Weighted Anderson clusters for a spin-(3/2, ½, ½, ½, 2) Heisenberg strip with five sites, one triangle and one square per cell

Each cell n ∈ ℤ has spins aₙ, bₙ, cₙ, dₙ and fₙ of lengths 3/2, ½, ½, ½ and 2 (ħ = 1), and

H = Σₙ [−aₙ·bₙ − aₙ·cₙ − bₙ·cₙ − bₙ·dₙ − cₙ·fₙ + 0.5 (cₙ·aₙ₊₁ + dₙ·fₙ)].

Bound the ground-state energy per cell, e, by sharing each coupling among its copies in a finite cluster, equally and then optimally.

Gaps come from the printed, rounded bounds.

If the translates of K add up to H, then e is at least K's lowest level. All bounds are verified and rounded outwards. On the consecutive sites a₁, b₁, c₁, d₁, f₁, a₂, b₂ (written a₁…b₂), equal shares give

K = −(1/2) (a₁·b₁ + a₂·b₂) − a₁·c₁ − b₁·c₁ − b₁·d₁ − c₁·f₁ + (1/2) (c₁·a₂ + d₁·f₁).

The lowest sectors of K begin at −3.482 for total spin 1 (40 multiplets), −3.8434 for 2 (51), −3.731 for 3 (46) and −3.565 for 4 (32). So e ≥ −3.844.

The lowest multiplet has ⟨a₁·b₁⟩ = 0.715 and ⟨a₂·b₂⟩ = 0.747. To first order, moving part of a negative coupling to a copy with a lower mean raises the level. Optimizing and rounding gives

K = −a₁·b₁ − a₁·c₁ − b₁·c₁ − b₁·d₁ − c₁·f₁ + 0.5 c₁·a₂ + 0.5 d₁·f₁.

The lowest sectors of K begin at −3.467 for total spin 1, −3.8324 for 2, −3.8324 for 3 and −3.642 for 4. So e ≥ −3.833. These shares leave b₂ out altogether.

Matrix-product states of bond dimension χ give e ≤ −3.713 (χ = 2), −3.769 (χ = 4), −3.778 (χ = 8), −3.784 (χ = 16) and −3.785 (χ = 32 to 48). For 9 of the 14 clusters tried, picked by their results, the table has the lower bound with equal shares, that level's total spin, and the bound with optimized shares. A gap is the distance to −3.785 as a fraction of |e| ≈ 3.785.

cluster | spins | states | equal shares | total spin | gap | optimized | gap | time
a₁…a₂ | 6 | 640 | −3.833 | 5/2 | 1.3% | −3.833 | 1.3% | 0.02 s
f₁…a₃ | 7 | 3200 | −3.833 | degenerate | 1.3% | −3.833 | 1.3% | 0.03 s
b₁…d₂ | 8 | 1280 | −4.047 | ½ | 6.9% | −3.877 | 2.4% | 0.05 s
a₁…c₂ | 8 | 2560 | −3.871 | 3/2 | 2.3% | −3.833 | 1.3% | 0.09 s
c₁…f₂ | 8 | 3200 | −3.892 | 2 | 2.8% | −3.873 | 2.3% | 0.07 s
d₁…a₃ | 8 | 6400 | −3.850 | degenerate | 1.7% | −3.833 | 1.3% | 0.07 s
f₁…b₃ | 8 | 6400 | −3.844 | degenerate | 1.6% | −3.833 | 1.3% | 0.1 s
a₁…d₂ | 9 | 5120 | −4.008 | 1 | 5.9% | −3.833 | 1.3% | 0.2 s
b₁…a₃ | 10 | 25600 | −3.841 | 0 | 1.5% | −3.830 | 1.2% | 1 s

So −3.830 ≤ e ≤ −3.785. The lower bound comes from the row b₁…a₃, whose shares are listed below. The cluster b₁…d₂, which cuts a₁·b₁, a₁·c₁ on the left and c₂·f₂, c₂·a₃, d₂·f₂ on the right, leaves an optimized gap of 0.092, which is 1.9 times the 0.048 of a₁…c₂, which cuts c₀·a₁ on the left and b₂·d₂, c₂·f₂, c₂·a₃ on the right.

On b₁…a₃, the rounded shares below, listed from left to right, prove e ≥ −3.830. At the optimum, some state of the lowest level gives all copies of a term one mean. The means are uncertified.

term | copies' means at equal shares | new shares | common mean at the optimum | trial state
aₙ·bₙ | 0.74 | −1 | 0.732 | 0.729
aₙ·cₙ | 0.73 | −1 | 0.728 | 0.720
bₙ·cₙ | 0.21, 0.24 | −0.18, −0.82 | 0.228 | 0.226
bₙ·dₙ | 0.04, −0.06 | −0.14, −0.86 | −0.025 | −0.026
cₙ·fₙ | 0.95, 0.93 | −0.15, −0.85 | 0.937 | 0.938
cₙ·aₙ₊₁ | −1.02, −1.01 | 0.12, 0.38 | −1.015 | −0.950
dₙ·fₙ | −1.38, −1.47 | 0.12, 0.38 | −1.444 | −1.445

With coupling J on cₙ·aₙ₊₁ and dₙ·fₙ, the cluster a₁…b₂ has these rounded best shares. The upper bounds use χ ≤ 16.

J | equal-share bound | shares of aₙ·bₙ | e ≥ | e ≤
0.25 | −3.242 | −1, 0 | −3.224 | −3.197
0.75 | −4.464 | −1, 0 | −4.458 | −4.390
1 | −5.096 | −1, 0 | −5.094 | −5.011
1.5 | −6.384 | −0.25, −0.75 | −6.383 | −6.280